A spin-1 Coulomb problem with Rashba coupling, in a Zeeman field

In effective atomic units, H = ½p² + 1.5(S_xp_y − S_yp_x) − 0.2S_z − 1/r, with spin-1 matrices S. Enclose E, the second level with J_z = L_z + S_z = 1 and even parity in z, in the 3D continuum.

Bounds are rounded outwards (lower ones down, upper ones up). Gaps and percentages come from the printed numbers.

Without the attraction, H₀ has the lowest band ½p² − √((1.5p_y)² + (1.5p_x)² + 0.2²). At its minimum the spin makes an angle with the field whose cosine is 4/45, and the energy is E₀ = −1.5²/2 − 0.2²/4.5 ≈ −1.13389.

Giving 0.125p² to the attraction puts its second level in this sector, n = 2, at −0.125/0.25. Then the band of H₀ − 0.125p² starts at −1.5²/1.5 − 0.75·0.2²/4.5 = −113/75. Together, E ≥ −2.0067.

To prove E ≥ ε, show that H − ε has at most one negative eigenvalue. For a share t of the kinetic energy, write H − ε = [t(p² + λ²)/2 − 1/r] + W. The bracket is diagonal in the Sturmians, which are Coulomb functions with the common exponent λ and ⟨1/r⟩ = 1. Its entries are tλn − 1, with n = radial nodes + ℓ + 1, so only the first few are negative. If W ≥ 0, then W ≥ WP(PWP)⁻¹PW for any projector P (Aronszajn), and with P on a few Sturmians that leaves a finite matrix.

Now P takes all Sturmians with n ≤ N. The upper bound is Rayleigh–Ritz's in the same shells, with its own λ, and both are checked in interval arithmetic.
N | functions | λ | t | lower | upper | gap/binding | seconds, given λ
2 | 3 | 1.9 | 0.2 | −1.78 | −0.3 | 7.7 | 0.009
3 | 7 | 1.9 | 0.16 | −1.64 | −0.66 | 5.1 | 0.01
5 | 19 | 1.5 | 0.14 | −1.48 | −1.14 | 1.8 | 0.01
7 | 37 | 1.5 | 0.11 | −1.408 | −1.265 | 0.74 | 0.01
10 | 75 | 1.5 | 0.09 | −1.350 | −1.313 | 0.19 | 0.02
14 | 147 | 1.5 | 0.083 | −1.3285 | −1.3247 | 0.020 | 0.03
20 | 300 | 1.5 | 0.082 | −1.326187 | −1.326104 | 4.3e-4 | 0.1
28 | 588 | 1.5 | 0.082 | −1.32614199 | −1.32614162 | 1.9e-6 | 0.4
With E₀ = −2041/1800, the binding energy obeys 0.19225273 ≤ E₀ − E ≤ 0.19225311, and relative gaps use its lower end. The earlier lower bound falls short of the best upper one by 354% (shared kinetic energy).

Keeping only the lowest angular momenta, at N = 20 and the same λ, with t searched afresh:
max ℓ | its weight in ψ at N = 28 (uncertified) | lower | upper
0 | 0.1552 | −1.76 | −0.3
1 | 0.3157 | −1.73 | −0.74
2 | 0.2439 | −1.53 | −1.17
3 | 0.1193 | −1.46 | −1.248
4 | 0.0767 | −1.418 | −1.291

The best Ritz function's moments (uncertified) are ⟨1/r⟩ ≈ 0.350, ⟨r⟩ ≈ 3.63, ⟨S_xp_y − S_yp_x⟩ ≈ −1.50 and ⟨S_z⟩ ≈ 0.116.

Other levels, bounded the same way:
sector | level | lower | upper | level − E ≥ | ≤
J_z = 0, even in z | 1 | −1.97151 | −1.97150 | −0.64537 | −0.64535
J_z = 2, even in z | 1 | −1.52554 | −1.52551 | −0.19940 | −0.19936
J_z = −1, even in z | 1 | −1.75169 | −1.75168 | −0.42555 | −0.42553
J_z = 1, even in z | 1 | −1.82547 | −1.82546 | −0.49933 | −0.49931

Varying the Zeeman field:
Zeeman field | E₀ | binding at least | at most
0 | −1.125 | 0.18787 | 0.18790
0.1 | −2029/1800 | 0.18979 | 0.18981
0.2 | −2041/1800 | 0.19225 | 0.19226
0.4 | −2089/1800 | 0.19910 | 0.19912
0.8 | −2281/1800 | 0.22269 | 0.22270